The magnetization curve of the spin-(½, ½, 3/2, ½, ½) Heisenberg kagome strip

Each cell n ∈ ℤ has spins aₙ, bₙ, cₙ, dₙ and fₙ of lengths ½, ½, 3/2, ½ and ½ (ħ = 1), and

H = H₀ − h Sᶻ_total, with H₀ = Σₙ [aₙ·cₙ + bₙ·cₙ + cₙ·dₙ + cₙ·fₙ + 0.5 (aₙ·dₙ + bₙ·fₙ) − dₙ·aₙ₊₁ − fₙ·bₙ₊₁].

Bound M, the ground state's Sᶻ per cell, for h ≥ 0.

Bounds on energies, M and h are rounded outwards (lower ones down, upper ones up). Widths come from the printed bounds.

Let e(h) be the ground-state energy per cell. At h = 1.2, the translates of

K = a₁·c₁ + b₁·c₁ + c₁·d₁ + c₁·f₁ + 0.5 a₁·d₁ + 0.5 b₁·f₁ − d₁·a₂ − f₁·b₂ − 1.4 aᶻ₁ + 0.2 aᶻ₂ − 1.4 bᶻ₁ + 0.2 bᶻ₂ − 1.2 cᶻ₁ − 1.2 dᶻ₁ − 1.2 fᶻ₁

add up to H. The lowest sectors of K begin at −5.105 for total Sᶻ = −½ (56 states), −5.2145 for ½ (56), −5.212 for 3/2 (42) and −4.851 for 5/2 (22). So e(1.2) ≥ −5.215.

Below, L ≤ e comes in the same way from clusters of up to nine spins, with the best added operator that cancels between translates. These are separate certificates, which are not printed, and L(1.2) = −5.12 improves on the bound from K. A matrix-product state with ⟨H₀⟩ ≤ ε and magnetization m (both rounded safely) gives e ≤ U = ε − hm, rounded up. Reversing all spins shows that M ≥ 0 for h > 0. A ground state at h is a trial state at h′, so (h′ − h)M ≤ U(h) − L(h′), and the best h′ on each side gives the last column. A cluster certificate proves M = 3.5 for h > 3.501.

h | ε | m | U | L | proved M
0 | −4.4889 | 0.5 | −4.4889 | −4.562 | within ±0.53
0.3 | −4.4889 | 0.5 | −4.6389 | −4.666 | 0.25 to 0.54
0.6 | −4.4889 | 0.5 | −4.7889 | −4.814 | 0.40 to 0.56
0.9 | −4.4889 | 0.5 | −4.9389 | −4.965 | 0.45 to 0.61
1.2 | −4.4889 | 0.5 | −5.0889 | −5.12 | 0.46 to 1.00
1.5 | −3.7272 | 1.0735 | −5.3374 | −5.387 | 0.72 to 1.46
1.8 | −3.0336 | 1.5 | −5.7336 | −5.775 | 1.15 to 1.62
2.1 | −3.0336 | 1.5 | −6.1836 | −6.217 | 1.36 to 1.87
2.4 | −1.9858 | 1.9629 | −6.6967 | −6.742 | 1.59 to 2.35
2.7 | −0.6175 | 2.5 | −7.3675 | −7.399 | 2.08 to 2.57
3 | −0.6175 | 2.5 | −8.1175 | −8.136 | 2.39 to 2.66
3.3 | 0.4114 | 2.817 | −8.8847 | −8.913 | 2.49 to 3.22
3.6 | 2.75 | 3.5 | −9.85 | −9.85 | 3.5

The trial energy −4.4889 − 0.5h exceeds L(0) by at most 0.0731 and L(1.2) by at most 0.0311, so 0.5 − 0.0731/h ≤ M ≤ 0.5 + 0.0311/(1.2 − h) in between. For 0.3 ≤ h ≤ 0.9, this keeps M within 0.25 to 0.61, where 1/2 is 1/7 of saturation. The trial state at h = 0 has, averaged over n, ⟨aᶻₙ⟩ = 0.304, ⟨bᶻₙ⟩ = 0.304, ⟨cᶻₙ⟩ = −0.717, ⟨dᶻₙ⟩ = 0.304, ⟨fᶻₙ⟩ = 0.304, ⟨aₙ·cₙ⟩ = −1.104, ⟨bₙ·cₙ⟩ = −1.104, ⟨cₙ·dₙ⟩ = −1.104, ⟨cₙ·fₙ⟩ = −1.104, ⟨aₙ·dₙ⟩ = 0.247, ⟨bₙ·fₙ⟩ = 0.247, ⟨dₙ·aₙ₊₁⟩ = 0.160 and ⟨fₙ·bₙ₊₁⟩ = 0.160.

The trial states stay at m ≈ 3/2 (3/7 of saturation) from h = 1.8 to 2.1, but with U − L up to 0.0414 there, M is held only loosely. The trial state at h = 1.8 has, averaged over n, ⟨aᶻₙ⟩ = 0.317, ⟨bᶻₙ⟩ = 0.317, ⟨cᶻₙ⟩ = 0.233, ⟨dᶻₙ⟩ = 0.317, ⟨fᶻₙ⟩ = 0.317, ⟨aₙ·cₙ⟩ = −0.731, ⟨bₙ·cₙ⟩ = −0.731, ⟨cₙ·dₙ⟩ = −0.731, ⟨cₙ·fₙ⟩ = −0.731, ⟨aₙ·dₙ⟩ = 0.247, ⟨bₙ·fₙ⟩ = 0.247, ⟨dₙ·aₙ₊₁⟩ = 0.179 and ⟨fₙ·bₙ₊₁⟩ = 0.179.

The trial states stay at m ≈ 5/2 (5/7 of saturation) from h = 2.7 to 3, but with U − L up to 0.0315 there, M is held only loosely. The trial state at h = 2.7 has, averaged over n, ⟨aᶻₙ⟩ = 0.400, ⟨bᶻₙ⟩ = 0.400, ⟨cᶻₙ⟩ = 0.901, ⟨dᶻₙ⟩ = 0.400, ⟨fᶻₙ⟩ = 0.400, ⟨aₙ·cₙ⟩ = −0.113, ⟨bₙ·cₙ⟩ = −0.113, ⟨cₙ·dₙ⟩ = −0.113, ⟨cₙ·fₙ⟩ = −0.113, ⟨aₙ·dₙ⟩ = 0.248, ⟨bₙ·fₙ⟩ = 0.248, ⟨dₙ·aₙ₊₁⟩ = 0.206 and ⟨fₙ·bₙ₊₁⟩ = 0.206.

At h = 0.6, the rows 0.3 and 1.2 give (−4.666 + 4.7889)/0.3 ≤ M ≤ (−4.7889 + 5.12)/0.6. That interval depends on the cluster (a run of sites in the order a₁, b₁, c₁, d₁, f₁, a₂, …) as follows. The row a₁…b₂ beats the −5.215 of K on the same cluster, because K has only simple weights and no other added operator.

best of up to three clusters of each length, by the sum of both L | L(0.3) | L(1.2) | M(0.6) | width, as a part of saturation | time
a₁…b₂ | −4.698 | −5.212 | 0.30 to 0.71 | 12% | 0.4 s
a₁…c₂ | −4.69 | −5.12 | 0.32 to 0.56 | 6.9% | 4 s
first table (up to 9 spins) | −4.666 | −5.12 | 0.40 to 0.56 | 4.6% | 4 s

The rounded table can't prove an exactly flat plateau, but it limits how wide one can be. A state of magnetization M has ⟨H₀⟩ ≥ L + hM for every row of the first table. To be a ground state it must lie at or below every trial energy, which is possible only between the fields listed here for chosen values of M.

M | ⟨H₀⟩ ≥ | lowest h | highest h
1/2 | −4.514 | 0 | (−3.7272 + 4.514)/(1.0735 − 0.5) ≤ 1.38
3/2 | −3.067 | (−3.067 + 3.7272)/(1.5 − 1.0735) ≥ 1.54 | (−1.9858 + 3.067)/(1.9629 − 1.5) ≤ 2.34
5/2 | −0.636 | (−0.636 + 1.9858)/(2.5 − 1.9629) ≥ 2.51 | (0.4114 + 0.636)/(2.817 − 2.5) ≤ 3.31